Anharmonic zero-point energy of the difluoromethyl anion

In dimensionless normal coordinates q ∈ ℝ⁶, without rotational and Coriolis terms, model the difluoromethyl anion (SMILES F[CH-]F) by H = Σωᵢ(pᵢ² + qᵢ²)/2 + V₃ + V₄ + 3Σqᵢ⁶, with pᵢ = −i∂ᵢ. In cm⁻¹, ω₁ = 2711 (C–H stretch), ω₂ = 1312 (bend), ω₃ = 1260 (bend), ω₄ = 828 (C–F stretch), ω₅ = 667 (C–F stretch) and ω₆ = 439 (bend), and

V₃ = −346q₁³ + 123q₁q₂² − 139q₁q₂q₅ + 153q₁q₃² − 156q₁q₃q₄ − 60q₂²q₃ − 52q₂²q₄ − 85q₂q₃q₅ − 25q₃³ − 31q₄³ − 32q₄²q₆ − 148q₄q₅² − 42q₅²q₆ − 18q₆³,
V₄ = 52q₁⁴ − 113q₁²q₂² + 60q₁²q₂q₅ − 111q₁²q₃² + 64q₁²q₃q₄ − 12q₁²q₄² − 10q₁²q₅² + 3.6q₂⁴ + 15q₂²q₃² + 2.3q₂²q₄² + 2.1q₂²q₅² − 4q₂²q₆² + 5q₃⁴ + 3.7q₃²q₄² + 1.9q₃²q₅² + 1.5q₄⁴ + 26q₄²q₅² + 4.1q₅⁴ − 2q₅²q₆² + 0.94q₆⁴.

These are the leading terms, rounded, of a fit to B3LYP/def2-TZVPPD gradients, and the sextic wall is added by hand. Bound the lowest eigenvalue E. All claims are about this model, not about experiment.

Bounds, including any figure marked "at least", are rounded outwards (lower ones down, upper ones up), and the threshold for t is rounded up. Widths and percentages come from the printed numbers.

The wall is needed. Without it, the potential along q = t(1, 1, 0, 0, 0, 0) is 2011.5t² − 223t³ − 57.4t⁴, negative beyond t = 4.29, so a wave packet moved out there has arbitrarily low energy.

The harmonic ground state has energy 3608.5, plus ¾(52 + 3.6 + 5 + 1.5 + 4.1 + 0.94) + ¼(−113 − 111 − 12 − 10 + 15 + 2.3 + 2.1 − 4 + 3.7 + 1.9 + 26 − 2) = 0.105 from V₄ and 33.75 from the wall. So E ≤ 3642.355. At second order, V₃'s mean slopes lower this by 381²/5422 + 67.5²/2520 + 146.5²/1656 + 64²/878 = 46.21, and its three-quantum states by 18.23 (11.04 from q₁³). The result, 3577.92, is no bound.

For polynomials Wᵢ(q), ‖(∂ᵢ + Wᵢ)ψ‖² ≥ 0 says that pᵢ² ≥ ∂ᵢWᵢ − Wᵢ². So E ≥ L if the potential plus Σωᵢ(∂ᵢWᵢ − Wᵢ²)/2 − L is a sum of squares. A semidefinite program finds W and Gram matrices of sizes 50 and 34, which are then made exact and checked. The slack is the distance from L to the best upper bound, 3580.89, relative to the 61.5 by which the harmonic state lies above that.

terms in Wᵢ | coefficients | L | slack | time
linear | 24 | 2397.6 | 1920% | 1.0 s
linear, and qᵢ², qᵢ³ | 34 | 3016.5 | 918% | 900 ms
any quadratic (without qᵢ³) | 92 | 2854.5 | 1180% | 1.1 s
cubic in qᵢ and one other mode | 132 | 3471.9 | 177% | 1.2 s
any cubic | 268 | 3561.5 | 32% | 3.4 s

Ritz's method gives E ≤ 3597.27 with up to 2 quanta (28 states), 3581.45 with up to 4 quanta (210 states), 3580.97 with up to 6 quanta (924 states) and 3580.89 with up to 10 quanta (8008 states).

The last certificate's largest terms are

W₁ ≈ 0.982q₁ − 0.125q₁² − 0.098 − 0.024q₃q₄
W₂ ≈ 0.992q₂ + 0.059q₁q₂ − 0.05q₁²q₂ − 0.039q₁q₅
W₃ ≈ 0.996q₃ + 0.07q₁q₃ − 0.048q₁²q₃ − 0.041q₁q₄
W₄ ≈ 1.004q₄ − 0.109 − 0.062q₅² − 0.046q₁q₃
W₅ ≈ 1.005q₅ − 0.132q₄q₅ − 0.045q₅q₆ − 0.044q₁q₂
W₆ ≈ 1.015q₆ − 0.099 − 0.037q₆² − 0.027q₅²

To first order, −346q₁³ calls for 3·(−346)/8133 = −0.13 as the coefficient of q₁² in W₁; the optimum has −0.12. The dual program is a relaxation: it minimizes the energy over moments of q that obey just these inequalities. The next table gives the fall in L when one Wᵢ alone is kept linear, and uncertified moments for linear W / cubic W / the best Ritz state.

mode | loss | ⟨q⟩ | ⟨q²⟩ | ⟨q⁴⟩
1 (2711) | 240 | −0.047 / 0.149 / 0.141 | 0.814 / 0.562 / 0.547 | 10.05 / 0.90 / 0.92
2 (1312) | 5.7 | 0 | 0.885 / 0.512 / 0.505 | 9.29 / 0.79 / 0.75
3 (1260) | 12 | −0.061 / 0.051 / 0.050 | 0.865 / 0.507 / 0.500 | 8.83 / 0.78 / 0.74
4 (828) | 13 | 0.129 / 0.166 / 0.159 | 0.825 / 0.526 / 0.514 | 4.46 / 0.82 / 0.78
5 (667) | 5.1 | 0 | 0.804 / 0.505 / 0.493 | 5.41 / 0.75 / 0.71
6 (439) | 6.7 | 0.158 / 0.136 / 0.127 | 0.638 / 0.507 / 0.494 | 1.33 / 0.77 / 0.71

Of the first row's slack, the second row (one-mode terms) removes 52%, and the fourth (those and pairs of modes) 91%. For this model of the difluoromethyl anion, 3561.5 ≤ E ≤ 3580.89, a width of 0.54% of E. The harmonic value 3608.5 is too high by at least 27, and the second-order one is not excluded. With the wall raised from 3, the same methods give [3604, 3643] (width 39) at 9 and [3723, 3797] (width 74) at 30.

Gaps and ratios use the printed bounds unless stated. Intermediate decimals and uncertified values are each rounded from full precision. The final lower bound is the row 'any cubic', and needs its whole certificate, not just the terms printed.